Bazley's bounds for two particles on a sphere around a magnetic monopole, with van der Waals repulsion

Two charged particles on a sphere that is pierced evenly by four flux quanta have H = ½(π₁² + π₂²) + V, with V = 30/r⁶ along the chord r, for unit radius. The π are kinetic momenta, every Landau level is kept, and there is no Zeeman term. E is the second level with total angular momentum 0, whose states are spatially symmetric.

Bounds are rounded outwards (lower ones down, upper ones up). Gaps come from the printed numbers.

Write the state as f(r) times the free state in the lowest Landau level. On f, H = 2 + K + V, and means ⟨…⟩ have the weight r⁹ on [0, 2]. Here Krᵏ = ¼k(k + 10) rᵏ − k(k + 8) rᵏ⁻², so Kr² = −20 + 6r². ⟨Krᵏ⟩ = 0 gives ⟨r⁻⁶⟩ = 5/128, ⟨r⁻⁴⟩ = 5/48, ⟨r⁻²⟩ = 5/16, ⟨r²⟩ = 10/3, ⟨r⁴⟩ = 80/7, ⟨r⁶⟩ = 40, ⟨r⁸⟩ = 1280/9 and ⟨r¹⁰⟩ = 512.

K has eigenfunctions f₀ = 1 and f₁ = 1 − (3/10)r², at 0 and 6, and ⟨f₁²⟩ = ⟨1 − (3/5)r² + (9/100)r⁴⟩ = 1 − 2 + 36/35 = 1/35. If P projects on the first n, Schwarz's inequality gives Bazley's V ≥ P(PV⁻¹P)⁻¹P. K plus this smaller operator is an n × n matrix with all other levels untouched, so its levels are lower bounds. V⁻¹ = r⁶/30 needs
⟨f₀|r⁶|f₀⟩ = ⟨r⁶⟩ = 40
⟨f₀|r⁶|f₁⟩ = ⟨r⁶ − (3/10)r⁸⟩ = 40 − 128/3 = −8/3
⟨f₁|r⁶|f₁⟩ = ⟨r⁶ − (3/5)r⁸ + (9/100)r¹⁰⟩ = 40 − 256/3 + 1152/25 = 56/75.
Normalized, V⁻¹ ≈ [[1.333, −0.5259], [−0.5259, 0.8711]], which is inverted before rounding.
For n = 2, inverting and adding K gives [[0.9844, 0.5942], [0.5942, 7.5067]], with second eigenvalue 4.24555 + √(3.26115² + 0.5942²) ≈ 7.560 < 14, so E − 2 ≥ 7.560.

From above, ⟨1/r⁶ − (3/10)/r⁴⟩ = 5/128 − 1/32 = 1/128 and ⟨1/r⁶ − (3/5)/r⁴ + (9/100)/r²⟩ = 5/128 − 1/16 + 9/320 = 3/640 give the Ritz matrix [[1.172, 1.387], [1.387, 10.922]], with second eigenvalue 6.047 + √(4.875² + 1.387²) ≈ 11.115. Here are the bounds on E − 2, with gaps relative to V's shift of this level, about 2.62.
n | lower | upper | gap
2 | 7.560 | 11.116 | 136%
3 | 8.473 | 8.666 | 7.4%
4 | 8.613 | 8.636 | 0.88%
8 | 8.62324 | 8.62368 | 0.017%
16 | 8.62354086 | 8.62354155 | 2.6×10⁻⁵%
32 | 8.62354107527 | 8.62354107531 | 1.5×10⁻⁹%
Altogether 10.62354107527 ≤ E ≤ 10.62354107531.